The Neumann gap of a polyomino of 19 squares

· · · · · A ·
B C D E F G ·
· H I J K L M
N O P Q R · ·
· S · · · · ·

With ∂ψ/∂n = 0 on the boundary of these 19 unit squares, the continuum −∇² has λ₁ = 0. Bound λ₂. Where is its eigenfunction steepest?

Bounds are rounded outwards (lower ones down, upper ones up). Widths come from the printed bounds.

Let m be the mean of ψ on a square. Over adjacent pairs, Σ(m − m′)² ≤ ∫|∇ψ|², and the variance within the squares is at most ∫|∇ψ|²/π². Adding the variances between and within them gives 1/λ₂ ≤ 1/a + 1/π², where a is the gap of the squares' graph Laplacian.

Dropping CH, DI, FK, GL, OP, PQ and QR leaves a tree. Join every pair of squares by its path. By Cauchy–Schwarz, 19/a is at most the largest total length of the paths through one link.

link | smaller side | sizes | each side's summed distances to it | total length
EJ | ABCDEFG | 7, 12 | 12, 25 | 7×12 + 12×12 + 7×25 = 403
IJ | HINOPS | 6, 13 | 10, 28 | 6×13 + 13×10 + 6×28 = 376
HI | HNOS | 4, 15 | 5, 42 | 4×15 + 15×5 + 4×42 = 303
JK | KLMR | 4, 15 | 4, 36 | 4×15 + 15×4 + 4×36 = 264
HO | NOS | 3, 16 | 2, 57 | 3×16 + 16×2 + 3×57 = 251
DE | BCD | 3, 16 | 3, 43 | 3×16 + 16×3 + 3×43 = 225
EF | AFG | 3, 16 | 3, 43 | 3×16 + 16×3 + 3×43 = 225
CD | BC | 2, 17 | 1, 59 | 2×17 + 17×1 + 2×59 = 169
FG | AG | 2, 17 | 1, 59 | 2×17 + 17×1 + 2×59 = 169
KL | LM | 2, 17 | 1, 52 | 2×17 + 17×1 + 2×52 = 155
AG | A | 1, 18 | 0, 76 | 18 + 76 = 94
BC | B | 1, 18 | 0, 76 | 18 + 76 = 94
NO | N | 1, 18 | 0, 74 | 18 + 74 = 92
OS | S | 1, 18 | 0, 74 | 18 + 74 = 92
LM | M | 1, 18 | 0, 69 | 18 + 69 = 87
KR | R | 1, 18 | 0, 54 | 18 + 54 = 72
IP | P | 1, 18 | 0, 50 | 18 + 50 = 68
JQ | Q | 1, 18 | 0, 43 | 18 + 43 = 61

So a ≥ 19/403 and λ₂ ≥ 0.0469. The full Laplacian has the diagonal (1, 1, 3, 3, 3, 3, 3, 3, 4, 4, 4, 3, 1, 1, 4, 3, 3, 2, 1). With 0.203 taken off it, the pivots are 0.797, 0.797, 1.54, 2.15, 2.33, 2.37, 1.12, 1.90, 2.22, 2.41, 2.43, 0.924, −0.285, 0.797, 1.99, 1.91, 2.56, 2.07, 0.0028. Only M's is negative, so a > 0.203 and λ₂ ≥ 0.198. From above, try a bilinear ψ with these corner values:

  ·   ·   ·   ·   ·  22  22   ·
−16 −14  −9  −2   8  18  21   ·
−16 −14 −10  −2   7  15  20  23
−19 −16 −11  −4   5  12  21  23
−19 −18 −14  −4   4   7   ·   ·
  · −18 −18   ·   ·   ·   ·   ·

Summed from A to S, ∫|∇ψ|² = (60 + 24 + 124 + 340 + 544 + 514 + 124 + 136 + 352 + 510 + 376 + 316 + 40 + 34 + 160 + 456 + 436 + 220 + 64)/6 = 805, ∫ψ² = (15528 + 8112 + 5032 + 1360 + 544 + 5440 + 12382 + 5920 + 1816 + 336 + 3610 + 10558 + 17050 + 11680 + 7912 + 2676 + 220 + 1870 + 10432)/36 = 20413/6 and ∫ψ = 5/4. Without its mean, ψ gives λ₂ ≤ 0.237. On triangles of diameter h, Crouzeix–Raviart elements with Liu's correction, and conforming linear ones, give these lower and upper bounds:

h | edges | lower | upper | width/upper | time
1 | 127 | 0.211 | 0.236 | 11% | 10 ms
1/2 | 482 | 0.2188 | 0.2280 | 4.0% | 20 ms
1/4 | 1876 | 0.2215 | 0.2251 | 1.6% | 50 ms
1/8 | 7400 | 0.2225 | 0.2240 | 0.67% | 0.3 s (also bounding λ₃ to λ₆)

As the last mesh also gives λ₃ ≥ 0.530, the level is simple. An accurate trial state spends these percentages of its kinetic energy in each square, uncertified:

 ·  ·  ·  ·  ·  1  ·
<1  3  7 10 11  4  ·
 ·  3  7  9 10  7  1
 1  4  9  8  4  ·  ·
 ·  1  ·  ·  ·  ·  ·

E, F and K take 31% of it, on 16% of the area.